Anharmonic zero-point energy of BrO₂

In dimensionless normal coordinates q ∈ ℝ³, without rotational and Coriolis terms, model BrO₂ by H = Σωᵢ(pᵢ² + qᵢ²)/2 + V₃ + V₄ + 0.008Σqᵢ⁶, with pᵢ = −i∂ᵢ. In cm⁻¹, ω₁ = 875 (O–Br stretch), ω₂ = 835 (O–Br stretch) and ω₃ = 327 (bend), and

V₃ = −110q₁²q₂ − 33q₂³ + 7.4q₂q₃² − 5.1q₃³,
V₄ = 2.1q₁⁴ + 11q₁²q₂² − 4.2q₁²q₃² + 1.7q₂⁴ − 2.5q₂²q₃² + 0.24q₃⁴.

These are the leading terms, rounded, of a fit to B3LYP/def2-TZVPP gradients, and the sextic wall is added by hand. Bound the lowest eigenvalue E. All claims are about this model, not about experiment.

Bounds, including any figure marked "at least", are rounded outwards (lower ones down, upper ones up), and the threshold for t is rounded up. Widths and percentages come from the printed numbers.

The wall is needed. Without it, the potential along q = t(0, 1, 1) is 581t² − 30.7t³ − 0.56t⁴, negative beyond t = 14.9, so a wave packet moved out there has arbitrarily low energy.

The harmonic ground state has energy 1018.5, plus ¾(2.1 + 1.7 + 0.24) + ¼(11 − 4.2 − 2.5) = 4.105 from V₄ and 0.045 from the wall. So E ≤ 1022.65. At second order, V₃'s mean slopes lower this by 100.8²/1670 + 7.65²/654 = 6.174, and its three-quantum states by 1.525 (1.170 from q₁²q₂). The result, 1014.951, is no bound.

For polynomials Wᵢ(q), ‖(∂ᵢ + Wᵢ)ψ‖² ≥ 0 says that pᵢ² ≥ ∂ᵢWᵢ − Wᵢ². So E ≥ L if the potential plus Σωᵢ(∂ᵢWᵢ − Wᵢ²)/2 − L is a sum of squares. A semidefinite program finds W and Gram matrices of sizes 13 and 7, which are then made exact and checked. The slack is the distance from L to the best upper bound, 1015.08, relative to the 7.57 by which the harmonic state lies above that.

terms in Wᵢ | coefficients | L | slack | time
linear | 7 | 703.0 | 4120% | 100 ms
linear, and qᵢ², qᵢ³ | 12 | 925.1 | 1190% | 100 ms
any quadratic (without qᵢ³) | 17 | 974.2 | 540% | 100 ms
cubic in qᵢ and one other mode | 30 | 1013.9 | 16% | 90 ms
any cubic | 33 | 1013.9 | 16% | 100 ms

Ritz's method gives E ≤ 1016.56 with up to 2 quanta (10 states), 1015.09 with up to 4 quanta (35 states) and 1015.08 with up to 6 quanta (84 states). Up to 14 quanta change none of these digits.

The last certificate's largest terms are

W₁ ≈ 0.999q₁ − 0.085q₁q₂ − 0.002q₁q₃² + 0.001q₁q₂² + 0.001q₁³
W₂ ≈ 0.999q₂ − 0.082 − 0.042q₁² − 0.039q₂² + 0.005q₃²
W₃ ≈ 0.997q₃ − 0.016q₃² − 0.015 + 0.01q₂q₃ − 0.006q₁²q₃

To first order, −110q₁²q₂ calls for 2·(−110)/2585 = −0.085 as the coefficient of q₁q₂ in W₁; the optimum has −0.085. The dual program is a relaxation: it minimizes the energy over moments of q that obey just these inequalities. The next table gives the fall in L when one Wᵢ alone is kept linear, and uncertified moments for linear W / cubic W / the best Ritz state.

mode | loss | ⟨q⟩ | ⟨q²⟩ | ⟨q⁴⟩
1 (875) | 79 | 0 | 0.769 / 0.506 / 0.505 | 45.64 / 0.56 / 0.77
2 (835) | 67 | 0.035 / 0.121 / 0.120 | 0.624 / 0.520 / 0.519 | 26.36 / 0.63 / 0.82
3 (327) | 7.9 | 0.034 / 0.024 / 0.024 | 1.038 / 0.504 / 0.504 | 84.91 / 0.76 / 0.76

Of the first row's slack, the second row (one-mode terms) removes 71%, and the fourth (those and pairs of modes) 99.62%. For this model of BrO₂, 1013.9 ≤ E ≤ 1015.08, a width of 0.12% of E. The harmonic value 1018.5 is too high by at least 3.4, and the second-order one is not excluded. With the wall raised from 0.008, the same methods give [1014.47, 1015.18] (width 0.71) at 0.024 and [1015.02, 1015.52] (width 0.50) at 0.08.

Gaps and ratios use the printed bounds unless stated. Intermediate decimals and uncertified values are each rounded from full precision. The final lower bound is the row 'any cubic', and needs its whole certificate, not just the terms printed.